Relaxation rate of a kinetically constrained spin chain

In equilibrium the sites of an infinite chain independently hold 0 or 1, with probabilities 1/3 and 2/3. Site i is redrawn at rate 1 in the surroundings 0·00, 0·01, 0·11, 1·11 and at rate 2 in the surroundings 1·01 (the dot is site i), and is frozen otherwise. Bound the generator's gap Δ.

All bounds are rounded outwards (lower ones down, upper ones up). The percentage width comes from the printed bounds, as does the percentage after “at least”, which is rounded down.

Minus the generator is H = Σhᵢ, where hᵢ = g(1 − average over site i), and the rate g depends on the context, which is written with a dot for that site. A site with 11 on its right is always mobile, so that string can spread to free any site, and only constants are invariant.

On 2 free sites (in parentheses) between fixed ones, the nonzero blocks of H are
0(00,01,10)00: [[4,−2,−2], [−1,1,0], [−1,0,1]]/3, eigenvalues 0, 1/3, 5/3
0(00,01,10,11)01: [[4,−2,−2,0], [−1,1,0,0], [−1,0,5,−4], [0,0,−2,2]]/3, characteristic polynomial x(9x³ − 36x² + 37x − 6), eigenvalues 0, 0.199, 1.39, 2.41
0(00,10)10 (and 4 more with this spectrum): [[2,−2], [−1,1]]/3, eigenvalues 0, 1
0(00,01,10,11)11: [[4,−2,−2,0], [−1,3,0,−2], [−1,0,3,−2], [0,−1,−1,2]]/3, eigenvalues 0, 1 (×2), 2
1(00,10)10 (and 1 more with this spectrum): [[4,−4], [−2,2]]/3, eigenvalues 0, 2
1(00,01,10,11)11: [[6,−2,−4,0], [−1,3,0,−2], [−2,0,4,−2], [0,−1,−1,2]]/3, characteristic polynomial x(x − 1)(3x² − 12x + 10), eigenvalues 0, 1, (6 − √6)/3, (6 + √6)/3

On 3 free sites, the slowest blocks of H are
0(000,001,010,011,100,101,110,111)01: [[6,−2,−2,0,−2,0,0,0], [−1,3,0,0,0,−2,0,0], [−1,0,5,−4,0,0,0,0], [0,0,−2,4,0,0,0,−2], [−1,0,0,0,3,−2,0,0], [0,−1,0,0,−1,2,0,0], [0,0,0,0,0,0,4,−4], [0,0,0,−1,0,0,−2,3]]/3, characteristic polynomial x(x − 1)(x − 2)(81x⁵ − 567x⁴ + 1377x³ − 1353x² + 470x − 24), eigenvalues 0, 0.0612, 0.611, 1, 1.23, …
1(000,001,010,100,101)00: [[4,−2,−2,0,0], [−1,5,0,0,−4], [−1,0,1,0,0], [0,0,0,2,−2], [0,−2,0,−1,3]]/3, characteristic polynomial x(81x⁴ − 405x³ + 639x² − 351x + 44), eigenvalues 0, 0.175, 0.834, 1.48, 2.51
1(000,001,010,011,100,101,110,111)01: [[4,−2,−2,0,0,0,0,0], [−1,5,0,0,0,−4,0,0], [−1,0,5,−4,0,0,0,0], [0,0,−2,4,0,0,0,−2], [0,0,0,0,2,−2,0,0], [0,−2,0,0,−1,3,0,0], [0,0,0,0,0,0,4,−4], [0,0,0,−1,0,0,−2,3]]/3, characteristic polynomial x(3x − 4)(3x² − 9x + 4)(27x⁴ − 153x³ + 267x² − 139x + 6), eigenvalues 0, 0.0474, (9 − √33)/6, 0.832, 4/3, …

Upper bounds. A test function Σₓe^(ikx)uₓ gives Δ ≤ f/S, its Dirichlet form over its variance, per site. Below, [w] is 1 where the string w occurs and 0 elsewhere. For u = [010] at k = π, f sums probability × rate × |change|² over one direction of each move that contributes: 0(1→0)0 2/27 × 1/3 × 1; 01(1→0)01 8/243 × 2/3 × 1; 01(1→0)11 16/243 × 1/3 × 1. S is the Fourier sum of the covariances at all distances, and both come from unrounded values. The best few distinct bounds from each length of string, with k the best multiple of π/2 or π/3 for each u:
u | mean | covariance at distance 0, 1, … | k | S | f | Δ ≤
[0] | 1/3 | 2/9 | 0 | 2/9 | 46/243 | 23/27
[01] | 2/9 | 14/81, −4/81 | π | 22/81 | 2/9 | 9/11
[11] | 4/9 | 20/81, 8/81 | 0 | 4/9 | 88/243 | 22/27
[010] | 2/27 | 50/729, −4/729, 8/729 | π | 74/729 | 50/729 | 25/37
[110] | 4/27 | 92/729, −16/729, −16/729 | π/3 | 92/729 | 80/729 | 20/23
[0101] | 4/81 | 308/6561, −16/6561, 56/6561, −16/6561 | π | 484/6561 | 128/2187 | 96/121
[01010] | 4/243 | 956/59049, −16/59049, 200/59049, −16/59049, … | π | 1484/59049 | 152/6561 | 342/371
[010101] | 8/729 | 0.0109, −64/531441, 0.00232, −64/531441, … | π | 0.0171 | 0.0187 | 1.10
Optimizing u on 2, 3, 7, 9 sites (2, 4, 64, 256 parameters, 0.3 s) gives Δ ≤ 0.772, 0.473, 0.306, 0.291 at k = π, 0, 5π/16, 17π/48.

Lower bounds. Let εₘ be the least nonzero level of m consecutive terms with the worst fixed boundary. Terms more than 2 apart commute, so their products are ≥ 0, and ‖h‖ ≤ 2. Squaring the block and adding its translates, as Knabe did, then gives Δ ≥ (mεₘ − 2² × 2)/(m − 2), which no length below makes positive. More flexibly, a semidefinite program makes Σᵢⱼhᵢhⱼ/(m − |i − j|) − γΣhᵢ/m + Y⊗1 − 1⊗Y ≥ 0 on the block, where Y acts on the excited states of m − 1 terms, within each class of strings that they connect. Over all translates Y cancels and only distant products are missing, so H² ≥ γH and Δ ≥ γ.
m | largest matrix | εₘ ≥ | that boundary | unknowns in Y | γ | seconds
3 | 8 | 0.0473 | 1…01 | 28 | fails (≈ −0.56) | 0.03
4 | 16 | 0.0400 | 1…01 | 154 | fails (≈ −0.22) | 0.04
5 | 32 | 0.0400 | 1…10 | 696 | 0.0969 | 0.2
6 | 64 | 0.0505 | 1…10 | 2912 | 0.167 | 7
7 | 128 | 0.0506 | 1…10 | – | not run | 0.08
8 | 256 | 0.0506 | 1…10 | – | not run | 0.3

What mattered at m = 5. Each version of that inequality is limited by a worst block state (uncertified), whose products at distance 0, 1, … add up to about the best γ, in units of its energy. With Y = 0 it has 1, 19, 31, 49, ≈0% of its energy on successive terms, whereas Y forces equal shares.
version | % of its energy in the leading contexts | products by distance | γ
Y = 0 | 0·01: 39, 0·00: 31, 1·01: 22, 1·11: 6, the rest: 2 | 1.219, −0.802, −0.841, 0.018, ≈0 | none
no products beyond distance 2 | 0·00: 57, 1·01: 21, 0·01: 12, 1·11: 6, the rest: 4 | 1.210, −0.833, −0.549 | none
full | 0·00: 61, 0·01: 20, 1·01: 13, 1·11: 4, the rest: 2 | 1.1333, −0.8527, −0.2845, 0.0781, 0.0227 | 0.0969

So 0.167 ≤ Δ ≤ 0.291, a width of 43% of the upper bound. The level ε₈ ≤ 0.0507, with ≈0, ≈0, <1, 2, 14, 42, 42, ≈0% of its energy on successive terms, lies at least 69% below Δ: the ends put it inside the bulk gap.